Is there a gap in a qutrit chain with the move 02 ↔ 11?

Each site of an infinite chain has the states |0⟩, |1⟩, |2⟩, and H = Σhᵢ, where hᵢ acts on 2 consecutive sites as P₁ + P₂, with orthogonal projectors on
P₁: |02⟩ − 3|11⟩
P₂: |21⟩
Bound Δ, the infimum of the positive spectrum over all finite defects and domain walls between zero-energy states.

All bounds are rounded outwards (lower ones down, upper ones up). The percentage width comes from the printed bounds.

The moves conserve the count N(1) + 2N(2). Up to period 3, the repeating patterns on which no term acts are 0, 2, 01, 001 and 012.

Upper bounds. H maps a finite defect in such patterns only to other shapes and positions of it, and any positive level among these is at least Δ. A search of thousands of defects for low levels gave these examples:
- …000 222… and …000 11 222… form a closed class, which stays in place. On it 10H = [[1,−3], [−3,9]]. Here there is 1 zero mode, and the next level is 1.
- …222 0 222… and …222 11 222… form a closed class, which stays in place. On it 10H = [[1,−3], [−3,19]]. Here the lowest level is (10 − 3√10)/10 ≤ 0.05132.
- …000 21 000…, …000 111 000… and …000 102 000… form a closed class, which stays in place. On it 10H = [[11,−3,0], [−3,18,−3], [0,−3,1]]. Here the lowest level is (10 − √91)/10 ≤ 0.0460608.

On 3 sites, h₁+h₂ splits the strings on which it acts into connected classes:
002 011 (and 2 more with this spectrum): [[1,−3], [−3,9]]/10, eigenvalues 0, 1
021 102 111: [[11,0,−3], [0,1,−3], [−3,−3,18]]/10, characteristic polynomial (x − 1)(100x² − 200x + 9), eigenvalues (10 − √91)/10, 1, (10 + √91)/10
121 (and 3 more with this spectrum): 1
202 211: [[1,−3], [−3,19]]/10, characteristic polynomial 10x² − 20x + 1, eigenvalues (10 − 3√10)/10, (10 + 3√10)/10

Lower bounds. Let εₘ be the least nonzero level of m consecutive terms with open ends. Terms more than 1 apart commute, so their products are ≥ 0, and ‖h‖ ≤ 1. Squaring the block and adding its translates, as Knabe did, then gives Δ ≥ (mεₘ − 1)/(m − 1), which no length below makes positive. More flexibly, a semidefinite program makes Σᵢⱼhᵢhⱼ/(m − |i − j|) − γΣhᵢ/m + Y⊗1 − 1⊗Y ≥ 0 on the block, where Y acts on the excited states of m − 1 terms, within each class of strings that they connect. Over all translates Y cancels and only distant products are missing, so H² ≥ γH and Δ ≥ γ.
m | largest matrix | εₘ ≥ | in the class of | unknowns in Y | γ | seconds
2 | 3 | 0.0460 | 021 | 2 | fails (≈ −0.91) | 0.01
3 | 5 | 0.0460 | 0021 | 16 | 0.0460607 | 0.06
4 | 8 | 0.0460 | 00021 | – | not run | 0.02
5 | 13 | 0.0460 | 000021 | – | not run | 0.05
6 | 21 | 0.0460 | 0000021 | – | not run | 0.1
7 | 34 | 0.0460 | 00000021 | – | not run | 0.3

What mattered at m = 3. Each version of that inequality is limited by a worst block state (uncertified), whose products at distance 0, 1, … add up to about the best γ, in units of its energy. With Y = 0 it has 33, 50, 17% of its energy on successive terms (averaged over degenerate states), whereas Y forces equal shares.
version | % of its energy in the leading parts of h | products by distance | γ
Y = 0 | P₁: 95, P₂: 5 | 1.000, −1.431, ≈0 | none
no products beyond distance 1 | P₂: 51, P₁: 49 | 1.0000, −0.9669 | 0.0330
full | P₁: 95, P₂: 5 | 1.0000, −0.9539, ≈0 | 0.0460607

So 0.0460607 ≤ Δ ≤ 0.0460608, a width of under 0.001% of the upper bound.